Three quarks of masses 3/2, 5 and 15 with linear forces alone

In the 3D continuum (ħ = 1), with no exchange symmetry imposed, H = p₁²/3 + p₂²/10 + p₃²/30 + Σ rᵢⱼ. Bound the lowest energy E at zero total momentum.

Final and intermediate bounds are rounded outwards (lower ones down, upper ones up), with their coefficients rounded in the safe direction. Gaps come from the printed numbers.

1. Sharing the kinetic energy. Each of these momenta is conjugate to its pair's separation, and is squared using p₁ + p₂ + p₃ = 0:
k₁₂ = 0.7p₁ − 0.3p₂, k₁₂² = 0.7p₁² + 0.3p₂² − 0.21p₃²
k₁₃ = 0.8p₁ − p₃/5, k₁₃² = 0.8p₁² − 0.16p₂² + p₃²/5
k₂₃ = 0.6p₂ − 0.4p₃, k₂₃² = −0.24p₁² + 0.6p₂² + 0.4p₃²
The kinetic energy is at least 0.251k₁₂² + 0.227k₁₃² + 0.101k₂₃², term by term:
p₁²: 0.7·0.251 + 0.8·0.227 − 0.24·0.101 ≤ 1/3
p₂²: 0.3·0.251 − 0.16·0.227 + 0.6·0.101 ≤ 0.1
p₃²: −0.21·0.251 + 0.2·0.227 + 0.4·0.101 ≤ 1/30

2. The pairs. H is at least the sum of three pair Hamiltonians, each its ak² plus its potential. If φu > 0 and Q = r(h − ε)(φu)/φ ≥ 0, then h ≥ ε, by Barta's inequality. The polynomial u is the series solution of Q = 0, cut off and rounded down.
As 0.251 ≥ 1/3.99, pair 12 is at least h/3.99, with h = −∇² + 3.99r.
ε = 5.72, φ = exp(−3r): Q = −ru″ − (2 − 6r)u′ + (6 − 14.72r + 3.99r²)u.
Then u = 1 + 3r + 3.546r² + 1.971r³ gives Q ≥ 0.004r + 0.006r² + 7.0768r³ − 14.865r⁴ + 7.8642r⁵ ≥ 0, as 14.865² ≤ 4·7.0768·7.8642.
As 0.227 ≥ 1/4.41, pair 13 is at least h/4.41, with h = −∇² + 4.41r.
ε = 6.11, φ = exp(−3.2r): Q = −ru″ − (2 − 6.4r)u′ + (6.4 − 16.35r + 4.41r²)u.
Then u = 1 + 3.2r + 4.10r² + 2.56r³ gives Q ≥ 0.01r + 0.09r² + 12.61r³ − 23.78r⁴ + 11.28r⁵ ≥ 0, as 23.78² ≤ 4·12.61·11.28.
As 0.101 ≥ 1/9.91, pair 23 is at least h/9.91, with h = −∇² + 9.91r.
ε = 10.49, φ = exp(−4.1r): Q = −ru″ − (2 − 8.2r)u′ + (8.2 − 27.3r + 9.91r²)u.
Then u = 1 + 4.1r + 6.65r² + 5.13r³ gives Q ≥ 0.04r + 0.01r² + 27.35r³ − 74.15r⁴ + 50.83r⁵ ≥ 0, as 74.15² ≤ 4·27.35·50.83.
So E ≥ 5.72/3.99 + 6.11/4.41 + 10.49/9.91 ≥ 3.877.

3. A Gaussian. Take ψ = exp(−(2r₁₂² + 3r₁₃² + 6r₂₃²)/2), and read its coefficients as conductances, with Laplacian
L = [5, −2, −3; −2, 8, −6; −3, −6, 9].
With node 3 grounded, its inverse is [8, 2; 2, 5]/36.
The resistances Rᵢⱼ are 9 (12), 8 (13) and 5 (23), over 36. Each component of rᵢⱼ has the variance Rᵢⱼ/2, so ⟨r⟩ = 2√(R/π) and ⟨1/r⟩ = 2/√(πR), while ⟨pᵢ²⟩ = 3Lᵢᵢ/2. The kinetic energy is (3/4)(5/(3/2) + 8/5 + 9/15) = 4.15, and Σ⟨r⟩ = 2(√9 + √8 + √5)/√(36π) ≤ 1.5167.

4. The upper bound. Stretching that state by t gives ⟨H⟩ ≤ 4.15/t² + 1.5167t. At t = 1.76, E ≤ 4.010.

Result: 3.877 ≤ E ≤ 4.010. The gap is 9.9% of the trial state's kinetic energy, 4.15/1.76² ≈ 1.34. Exact pair levels, which guided each ε, would give 3.988, and a basis of Gaussians gives 3.998 (both uncertified).

Second case. With no exchange symmetry imposed, H = p₁²/3 + p₂²/10 + p₃²/30 + Σ (rᵢⱼ − 1/(10rᵢⱼ)).

1. Sharing the kinetic energy. As in the last case.

2. The pairs.
As 0.251 ≥ 1/3.99, pair 12 is at least h/3.99, with h = −∇² − 0.399/r + 3.99r.
ε = 5.17, φ = exp(−3.1r): Q = −ru″ − (2 − 6.2r)u′ + (5.801 − 14.78r + 3.99r²)u.
Then u = 1 + 2.90r + 3.33r² + 1.81r³ gives Q ≥ 0.001 + 0.0429r + 0.01733r² + 6.519r³ − 13.47r⁴ + 7.221r⁵ ≥ 0, as 13.47² ≤ 4·6.519·7.221.
As 0.227 ≥ 1/4.41, pair 13 is at least h/4.41, with h = −∇² − 0.441/r + 4.41r.
ε = 5.49, φ = exp(−3.2r): Q = −ru″ − (2 − 6.4r)u′ + (5.959 − 15.73r + 4.41r²)u.
Then u = 1 + 2.97r + 3.49r² + 1.93r³ gives Q ≥ 0.019 + 0.03623r + 0.00081r² + 6.756r³ − 14.97r⁴ + 8.511r⁵ ≥ 0, as 14.97² ≤ 4·6.756·8.511.
As 0.101 ≥ 1/9.91, pair 23 is at least h/9.91, with h = −∇² − 0.991/r + 9.91r.
ε = 8.69, φ = exp(−4.3r): Q = −ru″ − (2 − 8.6r)u′ + (7.609 − 27.18r + 9.91r²)u.
Then u = 1 + 3.804r + 5.746r² + 4.089r³ gives Q ≥ 0.001 + 0.003036r + 0.001794r² + 18.130r³ − 54.197r⁴ + 40.521r⁵ ≥ 0, as 54.197² ≤ 4·18.130·40.521.
So E ≥ 5.17/3.99 + 5.49/4.41 + 8.69/9.91 ≥ 3.417.

3. A Gaussian. Take ψ = exp(−(2r₁₂² + 3r₁₃² + 7r₂₃²)/2), and read its coefficients as conductances, with Laplacian
L = [5, −2, −3; −2, 9, −7; −3, −7, 10].
With node 3 grounded, its inverse is [9, 2; 2, 5]/41.
The resistances Rᵢⱼ are 10 (12), 9 (13) and 5 (23), over 41. The kinetic energy is (3/4)(5/(3/2) + 9/5 + 10/15) = 4.35, Σ⟨1/r⟩ = 2√(41/π)·(1/√10 + 1/√9 + 1/√5) ≥ 7.9243, and Σ⟨r⟩ = 2(√10 + √9 + √5)/√(41π) ≤ 1.4800.

4. The upper bound. Stretching that state by t gives ⟨H⟩ ≤ 4.35/t² + 1.48t − 0.79243/t. At t = 1.7, E ≤ 3.556.

Result: 3.417 ≤ E ≤ 3.556. The gap is 9.2% of the trial state's kinetic energy, 4.35/1.7² ≈ 1.51. Exact pair levels would give 3.522, and a basis of Gaussians gives 3.535 (both uncertified).